Weighted Anderson clusters for the spin-(½, 1) Heisenberg cross-coupled ladder

Each cell n ∈ ℤ has spins aₙ and bₙ of lengths ½ and 1 (ħ = 1), and

H = Σₙ [aₙ·aₙ₊₁ + bₙ·bₙ₊₁ + 0.5 aₙ·bₙ − aₙ·bₙ₊₁ − bₙ·aₙ₊₁].

Bound the ground-state energy per cell, e, by sharing each coupling among its copies in a finite cluster, equally and then optimally.

Gaps and percentage ranges come from the printed, rounded bounds, and the ranges are rounded outwards (lower ends down, upper ends up).

If the translates of K add up to H, then e is at least K's lowest level. All bounds are verified and rounded outwards. On the consecutive sites a₁, b₁, a₂, b₂ (written a₁…b₂), equal shares give

K = a₁·a₂ + b₁·b₂ + (1/4) (a₁·b₁ + a₂·b₂) − a₁·b₂ − b₁·a₂.

For total spin 0, with a₁ + b₁ of length ½ or 3/2, the matrix is [[−31/12, −4√2/3], [−4√2/3, −1/6]]. The sectors of K begin at −(11 + √321)/8 ≈ −3.615 for total spin 0 (2 multiplets), −2.901 for 1 (4), −1.557 for 2 (3) and 0.5 for 3 (1). So e ≥ −3.615.

On b₁…b₃, equal shares give

K = a₂·a₃ + (1/2) (b₁·b₂ + b₂·b₃) + (1/4) (a₂·b₂ + a₃·b₃) − a₂·b₃ − (1/2) (b₁·a₂ + b₂·a₃).

The sectors of K begin at −2.363 for total spin 0 (4 multiplets), −3.184 for 1 (9), −2.363 for 2 (8), −1.139 for 3 (4) and 0.5 for 4 (1). So e ≥ −3.184.

The lowest multiplet has ⟨b₁·b₂⟩ = −1.444 and ⟨b₂·b₃⟩ = −1.429; ⟨a₂·b₂⟩ = −0.59 and ⟨a₃·b₃⟩ = −0.68; ⟨b₁·a₂⟩ = 0.461 and ⟨b₂·a₃⟩ = 0.467. To first order, moving part of a positive coupling to a copy with a higher mean, or of a negative coupling to a copy with a lower mean, raises the level. Optimizing and rounding gives

K = a₂·a₃ + 0.5 b₁·b₂ + 0.5 b₂·b₃ + 0.5 a₂·b₂ − a₂·b₃ − 1.25 b₁·a₂ + 0.25 b₂·a₃.

The sectors of K begin at −2.200 for total spin 0, −3.17103 for 1, −2.745 for 2, −1.371 for 3 and 0.5 for 4. So e ≥ −3.172. This cluster's −3.171 in the table below uses the shares before rounding.

Matrix-product states of bond dimension χ give e ≤ −2.741 (χ = 2), −2.846 (χ = 4), −2.894 (χ = 8), −2.905 (χ = 16) and −2.908 (χ = 32 to 48). For 9 of the 14 clusters tried, picked by their results, the table has the lower bound with equal shares, that level's total spin, and the bound with optimized shares. A gap is the distance to −2.908 as a fraction of |e| ≈ 2.908.

cluster | spins | states | equal shares | total spin | gap | optimized | gap | time
a₁…b₂ | 4 | 36 | −3.615 | 0 | 24% | −3.615 | 24% | 0.01 s
b₁…b₃ | 5 | 108 | −3.184 | 1 | 9.5% | −3.171 | 9.0% | 0.02 s
b₁…a₄ | 6 | 216 | −3.093 | 3/2 | 6.4% | −3.070 | 5.6% | 0.04 s
b₁…b₄ | 7 | 648 | −3.108 | ½ | 6.9% | −3.058 | 5.2% | 0.1 s
a₁…b₄ | 8 | 1296 | −3.119 | 0 | 7.3% | −3.049 | 4.8% | 0.8 s
a₁…a₅ | 9 | 2592 | −3.069 | ½ | 5.5% | −3.013 | 3.6% | 0.6 s
b₁…b₅ | 9 | 3888 | −3.033 | 1 | 4.3% | −2.991 | 2.9% | 0.9 s
b₁…a₆ | 10 | 7776 | −3.008 | 3/2 | 3.4% | −2.978 | 2.4% | 2 s
a₁…a₆ | 11 | 15552 | −3.015 | 1 | 3.7% | −2.972 | 2.2% | 7 s

So −2.972 ≤ e ≤ −2.908. The lower bound comes from the row a₁…a₆, whose shares are listed below. On a₁…a₅ optimizing gains 0.056. With the rest kept equal, reweighting aₙ·aₙ₊₁ and bₙ·bₙ₊₁ alone recovers 40% of the unrounded gain; aₙ·bₙ alone, 22%; aₙ·bₙ₊₁ and bₙ·aₙ₊₁ alone, 20% (separate gains need not add up).

On a₁…a₆, the rounded shares below, listed from left to right, prove e ≥ −2.972. At the optimum, some state of the lowest level gives all copies of a term one mean. The means are uncertified.

term | copies' means at equal shares | new shares | common mean at the optimum | trial state
aₙ·aₙ₊₁ | −0.40, −0.34, −0.35, −0.35, −0.43 | 0.3, 0.34, 0.08, 0.12, 0.16 | −0.362 | −0.349
bₙ·bₙ₊₁ | −1.49, −1.27, −1.28, −1.44 | 0.03, 0.27, 0.48, 0.22 | −1.335 | −1.300
aₙ·bₙ | −0.74, −0.61, −0.63, −0.61, −0.65 | −0.02, 0.11, 0.22, 0.16, 0.03 | −0.640 | −0.637
aₙ·bₙ₊₁ | 0.49, 0.47, 0.47, 0.49 | 0.09, −1.07, −0.18, 0.16 | 0.480 | 0.471
bₙ·aₙ₊₁ | 0.49, 0.46, 0.47, 0.46, 0.47 | −0.48, 0.28, −0.13, −0.66, −0.01 | 0.475 | 0.471

The classical energy is −2.5, so fluctuations deepen it by 16.3 to 18.9%. Linear spin-wave theory gives −2.8751, above [−2.972, −2.908].

With coupling J on aₙ·bₙ₊₁ and bₙ·aₙ₊₁, the cluster b₁…b₃ has these rounded best shares. The upper bounds use χ ≤ 16.

J | equal-share bound | shares of bₙ·bₙ₊₁ | aₙ·bₙ | bₙ·aₙ₊₁ | e ≥ | e ≤
−0.25 | −2.512 | 0.5, 0.5 | 5/12, 1/12 | −0.5, 0.25 | −2.5 | −2.217
−0.5 | −2.723 | 0.5, 0.5 | 0.5, 0 | −0.75, 0.25 | −2.711 | −2.441
−1.5 | −3.664 | 0.5, 0.5 | 0.5, 0 | −1.75, 0.25 | −3.653 | −3.380
−2 | −4.152 | 0.5, 0.5 | 0.5, 0 | −2.25, 0.25 | −4.14101 | −3.860